Two bosons and an impurity in a one-dimensional trap

Two identical bosons A of mass 3 and an atom B of mass 2 move on a continuous line, each in a harmonic trap with ħ = ω = 1. Pairs repel by gδ(x − x′), with g(AA) = 5 and g(AB) = 1. E is the second level of even parity of the internal motion, without the centre of mass's ½.

Bounds are rounded outwards (lower ones down, upper ones up). Gaps come from the printed numbers.

In mass-scaled coordinates this is a plane oscillator, where a pair of reduced mass μ makes a δ line of strength γ = g√μ: 5√(3/2) = 6.1237 for AA and 1√(6/5) = 1.0954 for AB. Each ordering fills a wedge of angle φ, with cos²φ = (3/2) × (6/5)/3² = 1/5 (63.435°) for AAB and cos²φ = (6/5) × (6/5)/2² = 9/25 (53.130°) for ABA. Free levels are 1, 3, 3, 5, 5, 5, 7, 7, …, and hard cores on all three pairs give 1 + 180°/53.130° in ABA, so 3 ≤ E ≤ 4.388.

In the free states with (2, 0) and (0, 2) quanta along and across AA, √π V = 6.1237 × [[1, 0], [0, 1/2]] + 2 × 1.0954 × [[9/25, 6/25], [6/25, 33/50]] ≈ [[6.912, 0.526], [0.526, 4.508]], with eigenvalues 4.398 and 7.022, so first order estimates 3 + 4.398/√π = 5.481, beyond even the hard-core value.

Weinstein weakens each line by letting it act on only n Hermite modes. With G their free resolvent, each negative eigenvalue of 1/γ + G(ε) is a level lifted above ε. Take ε = 3.28 and the mode exp(−x²/2), which leaves 2.78 for the motion across. On one line G = Γ(−1.14)/2Γ(−0.64) = −0.8945. Between lines √π G = Σⱼ C(2j, j) 4⁻ʲ cos²ʲφ/(2j + 1 − ε):
AA and AB: −1/2.28 − (1/10)/0.28 + (3/200)/1.72 + (1/400)/3.72 + (7/16000)/5.72 + …, so the whole series gives G = −0.4436
AB and the other AB: −1/2.28 − (9/50)/0.28 + (243/5000)/1.72 + 0.0146/3.72 + 0.00459/5.72 + …, so G = −0.5914.
On AA and the normalized sum of the AB modes (whose coupling to AA gains √2), 1/γ + G = [[0.1633 − 0.8945, −0.6273], [−0.6273, 0.9129 − 0.8945 − 0.5914]], with eigenvalues −1.28 and −0.020. Of three free levels under 3.28, one can stay, so E ≥ 3.28. At 3.33, [[−0.568, −0.576], [−0.576, −0.349]] lifts one of three, too few.

Rayleigh–Ritz with polynomials in each wedge's polar coordinates gives upper bounds. Gaps are relative to the shift from 3, about 0.865.
n | trial functions | lower | upper | gap | time
1 | hard cores | 3.28 | 4.39 | 128% | 80 ms
2 | 15 | 3.863 | 3.938 | 8.7% | 90 ms
4 | 45 | 3.864903 | 3.864922 | 0.0022% | 0.099 s
8 | 91 | 3.86490946 | 3.86490971 | 2.9×10⁻⁵% | 0.14 s
So 3.86490946 ≤ E ≤ 3.86490971. Eight modes give 3.307 without AA (whose trial ⟨V⟩ is 0.138) and 3.747 without AB (whose trial ⟨V⟩ is 0.060).

The same methods enclose the other low levels of this symmetry.
level | free | bounds (lower at n = 8) | all cores hard
lowest | 1 | [2.5896, 2.5910] | 1 + 180°/63.435° ≈ 3.838 in AAB
third | 3 | [4.4574, 4.4616] | 3 + 180°/63.435° ≈ 5.838 in AAB
fourth | 5 | [5.805899, 5.805905] | 3 + 180°/53.130° ≈ 6.388 in ABA
fifth | 5 | [5.960900, 5.960911] | 1 + 360°/63.435° ≈ 6.675 in AAB
sixth | 5 | [6.3583, 6.3666] | 5 + 180°/63.435° ≈ 7.838 in AAB

Scaling all couplings:
g(AA), g(AB) | lower at n = 16 | upper
0.5, 0.1 | 3.2292868 | 3.2292921
2.5, 0.5 | 3.6976386 | 3.6976440
10, 2 | 3.9826622 | 3.9826654
50, 10 | 4.2192133 | 4.2192152